Bound states of a waveguide junction with three leads

· · · · · · A B · ·
· · ↑ · C D E F G H
· · I J K · · · · ↓
· · · · L M N · · ·
← O · · P · Q · · ·
· R S T U · · · · ·
· · · · V · · · · ·

The lettered columns are 2, 2, 1, 1, 1, 1, 2, 2 and 2 wide, and the rows, from the top, 1, 1, 2, 1, 2, 1 and 2 high. Each arrow continues its row or column to infinity. With hard walls, bound the eigenvalues λₙ of −∇² below the continuum.

Bounds are rounded outwards (lower ones down, upper ones up). Gaps and binding energies come from the printed numbers.

The leads are 2 wide, so the continuum's edge is π²/4 = 2.467401. Hersch's method gives each shared border its own number p, and adds p∫ψ² over that border to the energy on one side and −p∫ψ² on the other, which changes nothing in total. Each piece then separates into intervals with these Robin coefficients at their ends (∞ at walls), and λ₁ is at least the lowest piece's level. The table gives each interval's two coefficients and its ground state, with rounded constants and coordinates measured within the piece, and adds up the exact levels, each rounded down.

piece | x ends: ground state | y ends: ground state | level ≥
A | (∞, 0.8): sin(1.96x) | (−1.5, ∞): sinh(1.29(1−y)) | 3.836 − 1.659 = 2.177
B | (−0.8, ∞): sinh(0.713(2−x)) | (0.1, ∞): sin(1.63(1−y)) | −0.508 + 2.663 = 2.155
C | (∞, 2.7): sin(2.41x) | (−2, ∞): sinh(1.92(1−y)) | 5.819 − 3.668 = 2.151
D | (−2.7, 1.5): cosh(2.71(1−x) + 0.62) | (∞, ∞): sin(πy) | −7.328 + 9.869 = 2.541
E | (−1.5, 0.5): cosh(1.57(1−x) + 0.33) | (∞, 1.5): sin(2.17y) | −2.462 + 4.728 = 2.266
F | (−0.5, 2.7): sinh(0.321(2−x) + 0.12) | (∞, −0.1): sin(1.50y) | −0.103 + 2.263 = 2.160
G | (−2.7, 1.1): cosh(2.70(2−x) + 0.43) | (∞, ∞): sin(πy) | −7.291 + 9.869 = 2.578
H | (−1.1, ∞): sinh(1.07(2−x)) | (0.56, ∞): sin(1.86(1−y)) | −1.145 + 3.470 = 2.325
I | (∞, 0.6): sin(1.05x) | (∞, 0.56): sin(1.03y) | 1.093 + 1.068 = 2.161
J | (−0.6, 0.6): exp(−0.6x) | (∞, ∞): sin(πy/2) | −0.360 + 2.467 = 2.107
K | (−0.6, ∞): sin(1.05(1−x)) | (1.9, 2): sin(1.07(2−y) + 0.49) | 1.108 + 1.142 = 2.250
L | (∞, 2.7): sin(2.41x) | (2.7, −1.9): sinh(1.88y + 0.86) | 5.819 − 3.552 = 2.267
M | (−2.7, 2): cosh(2.70(1−x) + 0.95) | (∞, ∞): sin(πy) | −7.310 + 9.869 = 2.559
N | (−2, ∞): sinh(1.92(1−x)) | (2.7, ∞): sin(2.41(1−y)) | −3.668 + 5.819 = 2.151
O | (0.56, ∞): sin(1.03(2−x)) | (0.6, ∞): sin(1.05(2−y)) | 1.068 + 1.093 = 2.161
P | (∞, ∞): sin(πx) | (1.9, −2.7): cosh(2.70y + 0.87) | 9.869 − 7.291 = 2.578
Q | (∞, ∞): sin(πx) | (∞, −2.7): sinh(2.70y) | 9.869 − 7.290 = 2.579
R | (∞, 0.5): sin(1.01x) | (∞, −0.6): sin(1.05y) | 1.028 + 1.108 = 2.136
S | (−0.5, −2.7): cosh(2.70x − 0.19) | (∞, ∞): sin(πy) | −7.291 + 9.869 = 2.578
T | (2.7, −2.7): exp(2.7x) | (∞, ∞): sin(πy) | −7.290 + 9.869 = 2.579
U | (2.7, ∞): sin(2.41(1−x)) | (2.7, −1.9): sinh(1.88y + 0.86) | 5.819 − 3.552 = 2.267
V | (∞, ∞): sin(πx) | (∞, −2.7): sinh(2.70y) | 9.869 − 7.290 = 2.579

The leads at H, I and O, with p = −0.56, have π²/4 − 0.56² ≥ 2.153. So λ₁ ≥ 2.107.

Cutting off a lead 1.5 widths down with a Robin wall of coefficient κ leaves a tail that costs at least its threshold minus κ². So λₙ is at least the smaller of that and the cut region's n-th level, which finite elements bound by Lehmann–Goerisch. The same functions, with tails that decay at the rate κ, give upper bounds. Binding is the edge minus the upper bound.

n | κ | lower | upper | binding/edge | gap/binding
1 | 0.3762 | 2.32573 | 2.32578 | 5.74% | 0.035%
2 | 0.2481 | 2.40569 | 2.40578 | 2.50% | 0.15%

Neumann cuts at the arrows' tails leave level 3 at or above 3.437, so exactly two levels lie below the edge. The maps give the trial probabilities in percent (uncertified), with the sign of ψ, or ± where both signs matter.

n = 1, with 35% in the leads:
 ·  ·  ·  ·  · <1 <1  ·  ·
 ·  ·  · <1 <1 <1 <1 <1 <1
 · 49 13  3  ·  ·  ·  ·  ·
 ·  ·  · <1 <1 <1  ·  ·  ·
<1  ·  · <1  · <1  ·  ·  ·
<1 <1 <1 <1  ·  ·  ·  ·  ·
 ·  ·  · <1  ·  ·  ·  ·  ·

n = 2, with 54% in the leads:
  ·   ·   ·   ·   ·  <1  <1   ·   ·
  ·   ·   ·  <1  <1  <1  <1  <1  <1
  ·  <1  <1  <1   ·   ·   ·   ·   ·
  ·   ·   ·  <1  <1  <1   ·   ·   ·
+41   ·   ·  <1   ·  <1   ·   ·   ·
 +5  <1  <1  <1   ·   ·   ·   ·   ·
  ·   ·   ·  <1   ·   ·   ·   ·   ·